Exactly solvable pieces for the spin-1/2 Heisenberg model on a modulated checkerboard lattice, J = (1, 2/3, 2/3, 3/4)

Spins 1/2 sit on an infinite checkerboard lattice with a periodic pattern of couplings. Its 2D cell has four sites (A1 to A4), and A4(1,0) is A4 shifted by (1,0) cells. Each cell's twelve bonds form four classes of equivalent bonds:
class 1, J₁ = 1: A1–A4, A1–A4(1,0), A2–A3, A2–A3(1,0) (making chains)
class 2, J₂ = 2/3: A1–A3, A2–A4(1,−1) (making dimers)
class 3, J₃ = 2/3: A1–A3(1,1), A2–A4 (making dimers)
class 4, J₄ = 3/4: A1–A2, A1–A2(0,1), A3–A4, A3–A4(0,−1) (making chains)
At these couplings classes 2 and 3 are also equivalent to each other, but only symmetries that keep each class are used.
H = Σ J Sᵢ·Sⱼ counts each bond once, with ħ = 1. Bound the ground-state energy per site, e.

Decimal bounds are rounded outwards (lower ones down, upper ones up). Gaps and percentages come from the printed numbers.

Let cₖ be the mean of ⟨S·S⟩ over class k. The classes have 1, 1/2, 1/2 and 1 bonds per site, so e = c₁ + (1/3)c₂ + (1/3)c₃ + (3/4)c₄. An operator inequality on a small piece, averaged over its symmetry copies, constrains c₁, c₂, c₃ and c₄ in any state. Minimizing e under such constraints gives a lower bound. A piece's sites are numbered as listed, and a sum of spins shares its letter with its quantum number.

Single bonds allow −3/4 ≤ c₁, c₂, c₃, c₄ ≤ 1/4, so e ≥ −29/16, with the optimum c = (−3/4, −3/4, −3/4, −3/4).

Stars.
(a) On the four-arm star {A1, A3, A4, A4(1,0), A3(1,1)}, K = S₂+S₃+S₄+S₅ and T = S₁+K give S₁·K = (1/2)T(T+1) − (1/2)K(K+1) − 3/8, with minimum −3/2 at (K, T) = (2, 3/2) (next −1 at (1, 1/2), then 0 at (0, 1/2)). Its bonds 1–3, 1–4 (class 1), 1–2 (class 2) and 1–5 (class 3) give 2c₁ + c₂ + c₃ ≥ −3/2, which the last optimum's −3 violates.
(b) On the five-arm star {A1, A2, A3, A4, A2(0,1), A4(1,0)}, K = S₂+…+S₆ and T = S₁+K give S₁·K = (1/2)T(T+1) − (1/2)K(K+1) − 3/8, with minimum −7/4 at (K, T) = (5/2, 2) (next −5/4 at (3/2, 1), then −3/4 at (1/2, 0)). Its bonds 1–4, 1–6 (class 1), 1–3 (class 2) and 1–2, 1–5 (class 4) give 2c₁ + c₂ + 2c₄ ≥ −7/4, which the last optimum's −15/4 violates.
(c) The five-arm star {A1, A2, A4, A2(0,1), A4(1,0), A3(1,1)} has the levels of (b). Its bonds 1–3, 1–5 (class 1), 1–6 (class 3) and 1–2, 1–4 (class 4) give 2c₁ + c₃ + 2c₄ ≥ −7/4, which the last optimum's −15/4 violates.
(d) On the six-arm star {A1, A2, A3, A4, A2(0,1), A4(1,0), A3(1,1)}, K = S₂+…+S₇ and T = S₁+K give S₁·K = (1/2)T(T+1) − (1/2)K(K+1) − 3/8, with minimum −2 at (K, T) = (3, 5/2) (next −3/2 at (2, 3/2), then −1 at (1, 1/2)). Its bonds 1–4, 1–6 (class 1), 1–3 (class 2), 1–7 (class 3) and 1–2, 1–5 (class 4) give 2c₁ + c₂ + c₃ + 2c₄ ≥ −2, which the last optimum's −9/2 violates.
By (a), (b), (c) and (d), e = (1/8)(2c₁ + c₂ + c₃) + (1/6)(2c₁ + c₂ + 2c₄) + (1/6)(2c₁ + c₃ + 2c₄) + (1/24)(2c₁ + c₂ + c₃ + 2c₄) ≥ −3/16 − 7/24 − 7/24 − 1/12 = −41/48, now at c = (−1/2, −1/4, −1/4, −1/4).

Simplices.
(e) On the triangle {A1, A2, A4}, T = S₁+S₂+S₃ gives S₁·S₂ + S₁·S₃ + S₂·S₃ = (1/2)T(T+1) − 9/8, with minimum −3/4 at T = 1/2 (next 3/4 at 3/2). Its bonds 1–3 (class 1), 2–3 (class 3) and 1–2 (class 4) give c₁ + c₃ + c₄ ≥ −3/4, which the last optimum's −1 violates.
(f) The triangle {A1, A2, A3} has the levels of (e). Its bonds 2–3 (class 1), 1–3 (class 2) and 1–2 (class 4) give c₁ + c₂ + c₄ ≥ −3/4, which the last optimum's −1 violates.
The new optimum also rests on pieces of an earlier kind.
(g) On the two-arm star {A1, A4, A4(1,0)}, K = S₂+S₃ and T = S₁+K give S₁·K = (1/2)T(T+1) − (1/2)K(K+1) − 3/8, with minimum −1 at (K, T) = (1, 1/2) (next 0 at (0, 1/2), then 1/2 at (1, 3/2)). Its two bonds of class 1 give 2c₁ ≥ −1, which the last optimum's −1 just meets.
(h) On the three-arm star {A1, A2, A4, A4(1,0)}, K = S₂+S₃+S₄ and T = S₁+K give S₁·K = (1/2)T(T+1) − (1/2)K(K+1) − 3/8, with minimum −5/4 at (K, T) = (3/2, 1) (next −3/4 at (1/2, 0), then 1/4 at (1/2, 1)). Its bonds 1–3, 1–4 (class 1) and 1–2 (class 4) give 2c₁ + c₄ ≥ −5/4, which the last optimum's −5/4 just meets.
By (g), (h), (e) and (f), e = (1/12)(2c₁) + (1/12)(2c₁ + c₄) + (1/3)(c₁ + c₃ + c₄) + (1/3)(c₁ + c₂ + c₄) ≥ −1/12 − 5/48 − 1/4 − 1/4 = −11/16, now at c = (−1/2, 0, 0, −1/4).

Complete multipartite pieces gain nothing, as c = (−1/2, 0, 0, −1/4) still satisfies all 3 inequalities kept for these pieces, which aren't listed here.

Pieces with weighted inner bonds.
(i) On the 5-site piece {A1, A4, A2(0,1), A4(1,0), A3(1,1)}, K = S₃+S₄+S₅, L = S₂+K and T = S₁+L give 3S₁·L + S₃·S₄ + S₃·S₅ + S₄·S₅ = (3/2)T(T+1) − (3/2)L(L+1) + (1/2)K(K+1) − 9/4, with minimum −15/4 at (K, L, T) = (1/2, 1, 1/2) and (3/2, 2, 3/2) (next −9/4 at (3/2, 1, 1/2)). Its bonds 1–2, 1–4, 3–5 (class 1), 3–4 (class 2), 1–5 (class 3) and 1–3, 4–5 (class 4), counted with their weights, give 7c₁ + c₂ + 3c₃ + 4c₄ ≥ −15/4, which the last optimum's −9/2 violates.
(j) On the 6-site piece {A1, A2(0,1), A4(1,0), A2, A3, A4}, K = S₂+S₃, L = S₄+S₅+S₆, M = K+L and T = S₁+M give 6S₁·M + 2(S₄·S₅ + S₄·S₆ + S₅·S₆) + 3S₂·S₃ = 3T(T+1) − 3M(M+1) + L(L+1) + (3/2)K(K+1) − 27/4, with minimum −33/4 at (K, L, M, T) = (0, 1/2, 1/2, 0), (0, 3/2, 3/2, 1), (1, 1/2, 3/2, 1) and (1, 3/2, 5/2, 2) (next −21/4 at (1, 1/2, 1/2, 0) and (1, 3/2, 3/2, 1)). Its bonds 1–3, 1–6, 4–5 (class 1), 1–5, 2–3 (class 2), 4–6 (class 3) and 1–2, 1–4, 5–6 (class 4), counted with their weights, give 14c₁ + 9c₂ + 2c₃ + 14c₄ ≥ −33/4, which the last optimum's −21/2 violates.
(k) The 6-site piece {A1, A2, A4, A2(0,1), A4(1,0), A3(1,1)} has the levels of (j). Its bonds 1–3, 1–5, 4–6 (class 1), 4–5 (class 2), 1–6, 2–3 (class 3) and 1–2, 1–4, 5–6 (class 4), counted with their weights, give 14c₁ + 2c₂ + 9c₃ + 14c₄ ≥ −33/4, which the last optimum's −21/2 violates.
(l) On the 7-site piece {A1, A2, A3, A4, A2(0,1), A4(1,0), A3(1,1)}, K = S₂+S₃+S₄, L = S₅+S₆+S₇, M = K+L and T = S₁+M give 3S₁·M + S₅·S₆ + S₅·S₇ + S₆·S₇ + S₂·S₃ + S₂·S₄ + S₃·S₄ = (3/2)T(T+1) − (3/2)M(M+1) + (1/2)L(L+1) + (1/2)K(K+1) − 27/8, with minimum −9/2 at (K, L, M, T) = (1/2, 1/2, 1, 1/2), (1/2, 3/2, 2, 3/2) and (3/2, 3/2, 3, 5/2) (next −3 at (1/2, 3/2, 1, 1/2) and (3/2, 3/2, 2, 3/2)), up to swapping like groups of sites. Its four class-1, two class-2, two class-3 and four class-4 bonds, counted with their weights, give 8c₁ + 4c₂ + 4c₃ + 8c₄ ≥ −9/2, which the last optimum's −6 violates.
By (i), (j), (k) and (l), e = (1/12)(7c₁ + c₂ + 3c₃ + 4c₄) + (13/504)(14c₁ + 9c₂ + 2c₃ + 14c₄) + (1/504)(14c₁ + 2c₂ + 9c₃ + 14c₄) + (1/288)(8c₁ + 4c₂ + 4c₃ + 8c₄) ≥ −5/16 − 143/672 − 11/672 − 1/64 = −107/192, now at c = (−1/2, 1/8, 1/8, −3/16).

Trial states give upper bounds.
Put A2 and A4 down and A1 and A3 up in every cell. Then 4 of 4, 0 of 2, 0 of 2 and 4 of 4 bonds are antiparallel, so c = (−1/4, 1/4, 1/4, −1/4) and e ≤ −13/48 < −0.2708.
On each antiparallel bond, with i up and j down, now apply exp(−2iθ SˣᵢSʸⱼ), and write s = sin θ, u = cos θ. These gates commute, and a partner of spin S shortens a site's mean spin by u^(2S). Summing 2S over a site's partners gives m = 4. With g = uᵐ⁻¹, a gated bond's ⟨S·S⟩ is multiplied by gᵢgⱼ + s(gᵢ + gⱼ), and any other's by u^(2S) for each partner that its ends don't share:
  c₁ = −(1/4)u⁶ − (1/2)su³
  c₂ = (1/4)u⁴
  c₃ = (1/4)u⁴
  c₄ = −(1/4)u⁶ − (1/2)su³
At s = 0.32, c ≈ (−0.31686, 0.20142, 0.20142, −0.31686) and e ≤ −0.4202.
Or isolate the bonds {A1, A4} and {A2, A3}, repeated in every cell. Rotation-averaged ground states make all other bonds vanish. So e ≤ (−2 × 3/4)/4 = −3/8 = −0.375.

Each row keeps the pieces above it, except in the last column. Gaps run from the exact fractions above to the −0.4202 of the gated state, relative to its magnitude.
pieces added | inequalities kept for these pieces (the strongest for each left side) | e ≥ | gap | e ≥ from these and single bonds
single bonds | 8 | −1.8125 | 331% | −1.8125
stars | 28 | −0.8542 | 103% | −0.8542
simplices | 3 | −0.6875 | 64% | −0.7709
complete multipartite pieces | 3 | −0.6875 | 64% | −1.2084
pieces with weighted inner bonds | 155 | −0.5573 | 33% | −0.5573
The last column also rests on:
  2c₁ + c₂ + c₃ ≥ −2, from equal weights on the square {A1, A2, A3, A4} (opposite corners first)
  2c₁ + 2c₄ ≥ −2, from equal weights on the square {A1, A3, A2, A4} (opposite corners first)
  c₂ + c₃ + 2c₄ ≥ −2, from equal weights on the square {A1, A4, A2, A3} (opposite corners first)
  for simplices, e = (1/4)c₁ + (1/12)(−c₃) + (5/12)(c₁ + c₃ + c₄) + (1/3)(c₁ + c₂ + c₄) ≥ −3/16 − 1/48 − 5/16 − 1/4 = −37/48
  for complete multipartite pieces, e = (11/48)(2c₁ + c₂ + c₃) + (13/48)(2c₁ + 2c₄) + (5/48)(c₂ + c₃ + 2c₄) ≥ −11/24 − 13/24 − 5/24 = −29/24
Of the inequalities kept in all rows together, 174 aren't printed above, as no bound in the table needs them.

So −0.5573 ≤ e ≤ −0.4202. The gated state leaves slack 1.0702 in (i), 1.5935 in (j), 1.5935 in (k) and 1.0416 in (l). Multiplied by 1/12, 13/504, 1/504 and 1/288, that is 65%, 30%, 2% and 3% of the gap of 0.1371. With e ≤ −0.4202, single bonds and the lettered inequalities force −0.500 ≤ c₁ ≤ 0.049.

Varying J₃ alone also uses:
  4c₁ + 2c₃ + c₄ ≥ −9/4, from weights 2 (1–2, 1–3, 1–4) and 1 (3–4) on the tailed triangle {A1, A4, A4(1,0), A3(1,1)}
  4c₁ + c₂ + 2c₄ ≥ −9/4, from weights 2 (1–2, 1–3, 1–4) and 1 (3–4) on the tailed triangle {A1, A4, A2(0,1), A4(1,0)}
  4c₁ + c₂ + c₃ + 4c₄ ≥ −5/2, from weights 2 (1–2, 1–3, 1–4, 1–5) and 1 (2–3, 4–5) on the bow tie {A1, A2, A4, A2(0,1), A4(1,0)}
  4c₁ + 2c₂ + 2c₃ + 2c₄ ≥ −5/2, from weights 2 (1–2, 1–3, 1–4, 1–5) and 1 (2–3, 4–5) on the bow tie {A1, A3, A4, A4(1,0), A3(1,1)}
  4c₁ + 3c₃ + 3c₄ ≥ −5/2, from weights 2 (1–2, 1–3, 1–4, 1–5) and 1 (2–3, 4–5) on the bow tie {A1, A2, A4, A4(1,0), A3(1,1)}
  4c₁ + 3c₂ + 4c₃ + 4c₄ ≥ −15/4, from weights 3 (1–2, 1–3, 1–4, 1–5) and 1 (3–4, 3–5, 4–5) on the 5-site piece {A1, A3(1,1), A2, A3, A4}
The bound is then a broken line:
J₃ | optimal c | e ≥
0 to 9/44 | (−21/44, 7/44, 1/4, −1/4) | −323/528 + (1/8)J₃
9/44 to 5/6 | (−1/2, 1/8, 1/8, −3/16) | −115/192 + (1/16)J₃
5/6 to 1 | (−1/2, −3/16, −3/16, 1/8) | −15/32 − (3/32)J₃
1 to 7/6 | (−11/32, −3/16, −1/2, 1/8) | −5/16 − (1/4)J₃
7/6 to 3/2 | (−1/4, −1/4, −5/8, 1/8) | −23/96 − (5/16)J₃
3/2 to 2 | (−1/4, −1/4, −3/4, 1/4) | −7/48 − (3/8)J₃